Temple and Schur bounds for Mn₄ as a cubane

Site 1 is Mn³⁺ (s = 2); sites 2, 3, 4 are Mn⁴⁺ (s = 3/2). H = Σ J Sᵢ·Sⱼ over 6 bonds (model values, cm⁻¹):
J = 60 on 1–2, 1–3
J = 40 on 2–3, 2–4, 3–4
J = 30 on 1–4
Bound E(S), the lowest energy of total spin S, and find the ground state's spin.

Bounds are rounded outwards (lower ones down, upper ones up), and the terms of Schur's sum are rounded up. Errors and differences come from the printed numbers.

With S(…) summing spins, H is H₀ = 40 S₂·S₃ + 60 S₁·S(2,3) + 40 S(1,2,3)·S₄ plus V = −10 S₁·S₄. If S(2,3) and S(1,2,3) have spins a and b, H₀ has Kambe's levels ε = −10 a(a+1) + 10 b(b+1) + 20 S(S+1) − 405. Also −10 S₁·S₄ ≥ −10×2×(3/2) = −30.

By Weyl, a sector's nth level is at least its nth ε − 30; ρ is this bound for n = 2. Its first Kambe state has ⟨H⟩ = η ≥ E, where each bond of V adds J × projection factors × the dot product of the groups it joins. V's squared elements w to other states follow from 6j symbols, and only nonzero ones are listed. Temple gives E ≥ η − Σw/(ρ − η) if η < ρ. The Schur complement gives E ≥ L if L < ρ and Σ w/(ε − 30 − L) ≤ η − L.

S = 1/2, 7 multiplets: (a, b) = (3, 1) at ε = −490, (3, 2) at −450, (2, 1) at −430, (1, 1) at −390, …
  η = −490 − 10×(−1)×(−5/2) = −515, and ρ = −480.
  To (3, 2) at −450: w = 10²×3/2 = 150
  Temple: E ≥ −515 − 150/35 ≥ −519.29.
  Schur: L = −518.87 works, as 150/38.87 ≤ 3.86 ≤ 3.87.

S = 3/2, 11 multiplets: (a, b) = (3, 1) at ε = −430, (2, 0) at −390, (3, 2) at −390, (2, 1) at −370, …
  η = −430 − 10×(−1)×(−1) = −440, and ρ = −420.
  To (3, 2) at −390: w = 10²×24/5 = 480
  Temple: E ≥ −440 − 480/20 ≥ −464.00, worse than Weyl's −460.
  Schur: L = −454.09 works, as 480/34.09 ≤ 14.081 ≤ 14.09.

Diagonalization certifies −517.23111 ≤ E(1/2) ≤ −517.23110. Errors from that upper end, relative to η − E ≈ −515 + 517.2311 = 2.2311, with Schur and Ritz keeping the lowest Kambe states exactly:
  Weyl: ≥ −520 (124%)
  Temple: ≥ −519.29 (92%)
  1 state: ≥ −518.87 (73%), ≤ −515 (100%)
  2 states: ≥ −517.23111 (<0.01%), ≤ −517.23110 (<0.01%)
Second-order perturbation theory, −515 − 150/40 ≈ −518.75, is too low by 68% of η − E.

For other spins Weyl gives E(5/2) ≥ −360 from (3, 1), E(7/2) ≥ −180 from (3, 2), E(9/2) ≥ 60 from (3, 3), and no less for the rest. So S = 1/2 is lowest, by between −454.09 + 517.2311 = 63.1411 and −440 + 517.23111 = 77.23111 cm⁻¹.